Power iteration with two-sided bounds for the spin-1/2 XXZ model on a graph of five sites and eight bonds

The bonds ⟨ij⟩ are 1–2, 1–3, 2–3, 2–4, 2–5, 3–4, 3–5, 4–5. H = Σ J [Δ SᵢᶻSⱼᶻ − SᵢˣSⱼˣ − SᵢʸSⱼʸ], in the sector whose total Sᶻ is N below its maximum. Enclose the lowest eigenvalue E₀ for
  (a) N = 2; J = 8 on 2–3 and 4 elsewhere; Δ = 3
  (b) N = 2; J = 4; Δ = −1/2

Bounds are rounded outwards (lower ones down, upper ones up). Percentages come from the rounded numbers as printed.

(a) No off-diagonal element is positive, so by Perron–Frobenius some ground state is nonnegative and has every symmetry. Up to the site permutations (2 3) and (4 5), the amplitudes (with their weights) are ψ₁ on ↓↓↑↑↑ (2), ψ₂ on ↓↑↑↓↑ (2), ψ₃ on ↑↓↓↑↑ (1), ψ₄ on ↑↓↑↓↑ (4), ψ₅ on ↑↑↑↓↓ (1). The weight w counts the configurations that share an amplitude. H is symmetric for the squared norm Σ wψ², and ⟨H⟩ = Σ wψ(Hψ)/Σ wψ². On the amplitudes, H acts as
  (Hψ)₁ = −7ψ₁ − 4ψ₂ − 2ψ₃
  (Hψ)₂ = −4ψ₁ − 5ψ₂ − 4ψ₄
  (Hψ)₃ = −4ψ₁ − 9ψ₃ − 8ψ₄
  (Hψ)₄ = −2ψ₂ − 2ψ₃ − 15ψ₄ − 2ψ₅
  (Hψ)₅ = −8ψ₄ + 3ψ₅

For any positive ψ, E₀ lies between the least and the greatest ratio Hψ/ψ (Collatz–Wielandt), taken entry by entry. A well-chosen constant minus H amplifies the ground state. Apply 9 − H repeatedly, removing common factors. Each row gives valid bounds, rounded outwards, with the first entry that sets each, and the best are kept:
ψ | Hψ | least ratio | greatest ratio
(1, 1, 1, 1, 1) | (−13, −13, −21, −21, −5) | −21.0000 (ψ₃) | −5.0000 (ψ₅)
(11, 11, 15, 15, 7) | (−151, −159, −299, −291, −99) | −19.9334 (ψ₃) | −13.7272 (ψ₁)
(125, 129, 217, 213, 81) | (−1825, −1997, −4157, −4049, −1461) | −19.1567 (ψ₃) | −14.6000 (ψ₁)
The last ψ has ⟨H⟩ = −5441634/299658 ≤ −18.1594.

Hence −19.1567 ≤ E₀ ≤ −18.1594, a gap of 11% of the trial energy's depth below the best unsymmetrized configuration (at −9). Numerically (uncertified) E₀ ≈ −18.4681, so the lower bound has 69% of the slack.

(b) Now
  (Hψ)₁ = −2ψ₁ − 4ψ₂ − 2ψ₃
  (Hψ)₂ = −4ψ₁ − ψ₂ − 4ψ₄
  (Hψ)₃ = −4ψ₁ + 2ψ₃ − 8ψ₄
  (Hψ)₄ = −2ψ₂ − 2ψ₃ − 3ψ₄ − 2ψ₅
  (Hψ)₅ = −8ψ₄

Apply 2 − H repeatedly:
ψ | Hψ | least ratio | greatest ratio
(1, 1, 1, 1, 1) | (−8, −9, −10, −9, −8) | −10.0000 (ψ₃) | −8.0000 (ψ₁)
(10, 11, 12, 11, 10) | (−88, −95, −104, −99, −88) | −9.0000 (ψ₄) | −8.6363 (ψ₂)
(108, 117, 128, 121, 108) | (−940, −1033, −1144, −1069, −968) | −8.9630 (ψ₅) | −8.7037 (ψ₁)
The last ψ has ⟨H⟩ = (−203040 − 241722 − 146432 − 517396 − 104544)/(23328 + 27378 + 16384 + 58564 + 11664) ≤ −8.8344.

Hence −8.9630 ≤ E₀ ≤ −8.8344, a gap of 1.5% of the trial energy's depth below the best unsymmetrized configuration (at 0). Numerically E₀ ≈ −8.8353, so the lower bound has over 99% of the slack.